How small can Cm³⁺ be?

The curium ion Cm³⁺ has 93 electrons and a fixed nucleus, with H = Σᵢ(−½∇ᵢ² − 96/rᵢ) + W (continuum, nonrelativistic, atomic units), where W sums 1/rᵢⱼ over 4278 pairs. What do bounds on energies prove about ⟨Σrᵢ⟩, ⟨Σrᵢ²⟩ and ⟨Σ1/rᵢ²⟩ in an exact ground state, of energy E?

Bounds are rounded outwards (lower ones down, upper ones up), as are the two percentages that pin ⟨Σ1/rᵢ²⟩. The gap and percentages come from the printed numbers.

The Hartree–Fock determinant [Rn] 5f⁷ ⁸S° gives E ≤ −28391. So for an observable A and any number t, a lower bound L on H + tA gives, in the ground state, t⟨A⟩ ≥ L − E ≥ L + 28391. Smearing the 93 electrons to Gaussians of width s lowers their repulsion, and their difference from a screening charge (charges q shaped like exp(−r²/a²)) has a positive Coulomb energy. Dropping that square gives Onsager's inequality W ≥ Σᵢu(rᵢ) − D, with u(r) = maxₛ[Σq erf(r/√(a² + s²))/r − 1/(√(2π)s)] and D = ΣΣqq′/√(π(a² + a′²)). That leaves independent electrons, whose lowest levels we add up. At t = 0, (q, a) = (3.8, 0.022), (15.2, 0.081), (38.2, 0.25), (34.4, 0.81) gives D ≤ 10889.51 (the unrounded sum of self-energies near 262, 1138, 2329, 583 and cross terms near 777, 653, 182, 2493, 725, 1749). At a few radii, with one term for each Gaussian and the smeared electron's self-energy last, adding the terms as rounded:

r | best s | u(r) | screened charge 96 − ru
0.01 | 0.011 | 165 + 209 + 172 + 48 − 36 = 558 | 90.4
0.03 | 0.016 | 112 + 199 + 171 + 48 − 25 = 505 | 80.9
0.1 | 0.035 | 38.0 + 135.4 + 162.2 + 47.6 − 11.4 = 371.8 | 58.8
0.3 | 0.082 | 12.7 + 50.7 + 113.7 + 45.6 − 4.9 = 217.8 | 30.7
1 | 0.29 | 3.80 + 15.20 + 38.19 + 30.95 − 1.38 = 86.76 | 9.2
3 | 1.2 | 1.27 + 5.06 + 12.73 + 11.43 − 0.33 = 30.16 | 5.5

Lower bounds on the filled levels of −½∇² − 96/r + u are 1s² −4065.45, 2s² −717.65, 2p⁶ −697.24, 3s² −186.33, 3p⁶ −175.83, 3d¹⁰ −155.75, 4s² −49.80, 4p⁶ −44.78, 4d¹⁰ −35.29, 4f¹⁴ −22.04, 5s² −12.30, 5p⁶ −10.25, 5d¹⁰ −6.58, 6s² −3.01, 6p⁶ −2.44, 5f⁷ −2.24, so E ≥ −17952.76 − 10889.51 ≥ −28843. That gap, 452 or 1.6% of the upper bound's size, gets divided by t, so t can't be small, while a large t distorts the atom.

The virial theorem puts the kinetic energy at T ≤ 28843. Hardy's inequality gives ⟨Σ1/rᵢ²⟩ ≤ 8T ≤ 230744. Filling oscillator shells, 2 × 1.5 + 6 × 2.5 + 12 × 3.5 + 20 × 4.5 + 30 × 5.5 + 23 × 6.5 = 464.5, gives ⟨Σrᵢ²⟩ ≥ 464.5²/2T ≥ 3.7. Filling hydrogenic ones gives ⟨Σ1/rᵢ⟩ ≤ 2√((2/2 + 8/8 + 18/18 + 32/32 + 33/50)T) ≤ 734, so ⟨Σrᵢ⟩ ≥ 93²/734 ≥ 11.7. Adding tA to the one-electron potential, and refitting the screening, gives, around the best t:

A | t | L | ⟨A⟩
Σ1/rᵢ² | −0.02 | −29922 | ≤ 76550
Σ1/rᵢ² | −0.05 | −32027 | ≤ 72720
Σ1/rᵢ² | −0.1 | −38911 | ≤ 105200
Σ1/rᵢ² | 0.03 | −27524 | ≥ 28900
Σ1/rᵢ² | 0.07 | −26132 | ≥ 32271
Σ1/rᵢ² | 0.15 | −24075 | ≥ 28773
Σrᵢ | 50 | −27024 | ≥ 27.3
Σrᵢ | 100 | −25466 | ≥ 29.2
Σrᵢ | 200 | −22659 | ≥ 28.6
Σrᵢ² | 50 | −27811 | ≥ 11.6
Σrᵢ² | 100 | −27077 | ≥ 13.1
Σrᵢ² | 200 | −25871 | ≥ 12.6

With the term 100r², (q, a) = (2.4, 0.018), (9.4, 0.057), (26.4, 0.16), (54.7, 0.41) gives D ≤ 13378.77 and, per electron, the lower bounds 1s² −4023.32, 2s² −675.25, 2p⁶ −654.73, 3s² −145.93, 3p⁶ −135.33, 3d¹⁰ −114.83, 4s² −9.77, 4p⁶ −4.75, 4d¹⁰ 4.76, 4f¹⁴ 17.84, 5s² 41.09, 5p⁶ 43.61, 5d¹⁰ 48.15, 5f¹⁴ 53.48, 5g 56.21, so H + tA ≥ −13698.07 − 13378.77 ≥ −27077. Hence ⟨Σrᵢ²⟩ ≥ (−27077 + 28391)/100 ≥ 13.1. Compared with t = 0, this filling has 7 more in 5f and 1 more in 5g, with 2 fewer in 6s and 6 fewer in 6p.

With the term 100r, (q, a) = (2.5, 0.018), (9.5, 0.058), (27.9, 0.16), (53.2, 0.42) gives D ≤ 13504.45 and, per electron, the lower bounds 1s² −4015.37, 2s² −664.72, 2p⁶ −644.85, 3s² −130.49, 3p⁶ −120.29, 3d¹⁰ −100.76, 4s² 11.44, 4p⁶ 16.32, 4d¹⁰ 25.49, 4f¹⁴ 37.96, 5s² 63.09, 5p⁶ 65.51, 5d¹⁰ 69.90, 5f¹⁴ 75.25, 5g 79.27, so H + tA ≥ −11961.45 − 13504.45 ≥ −25466. Hence ⟨Σrᵢ⟩ ≥ (−25466 + 28391)/100 ≥ 29.2.

The term −0.05/r² lowers the effective l of s states to √(¼ − 0.1) − ½ = −0.11. Then (q, a) = (3.5, 0.019), (14.6, 0.075), (38.2, 0.24), (35.2, 0.79) gives D ≤ 11061.44 and, per electron, the lower bounds 1s² −5285.56, 2s² −840.64, 2p⁶ −726.62, 3s² −213.83, 3p⁶ −181.87, 3d¹⁰ −158.01, 4s² −57.19, 4p⁶ −46.27, 4d¹⁰ −35.71, 4f¹⁴ −22.02, 5s² −14.31, 5p⁶ −10.60, 5d¹⁰ −6.64, 6s² −3.42, 6p⁶ −2.53, 5f⁷ −2.23, so H + tA ≥ −20964.73 − 11061.44 ≥ −32027. Hence ⟨Σ1/rᵢ²⟩ ≤ (−32027 + 28391)/(−0.05) ≤ 72720.

For comparison, per electron in the determinant's (not canonical) orbitals:

subshell | ⟨1/r²⟩ | ⟨r⟩ | ⟨r²⟩
1s | 18254 | 0.0157 | 0.000331
2s | 2078 | 0.0657 | 0.00506
2p | 695 | 0.0554 | 0.00371
3s | 491 | 0.163 | 0.0303
3p | 165 | 0.154 | 0.0276
3d | 96.8 | 0.134 | 0.0208
4s | 136 | 0.345 | 0.134
4p | 45.5 | 0.344 | 0.134
4d | 25.7 | 0.338 | 0.131
4f | 16.0 | 0.322 | 0.120
5s | 36.0 | 0.704 | 0.553
5p | 11.8 | 0.732 | 0.599
5d | 5.89 | 0.808 | 0.740
5f | 2.42 | 1.08 | 1.37
6s | 6.53 | 1.59 | 2.81
6p | 1.97 | 1.76 | 3.46
sum over all 93 | 49044 | 48.9 | 52.6

So ⟨Σ1/rᵢ²⟩, of which 1s supplies 74%, is pinned between 65% and 149% of the determinant's value. The bound on ⟨Σrᵢ⟩ reaches 60% (from T alone, 24%), and that on ⟨Σrᵢ²⟩, of which 6p supplies 39%, reaches 25% (from T alone, 7.0%). Neither gets an upper bound, since for t < 0 the energy is unbounded below.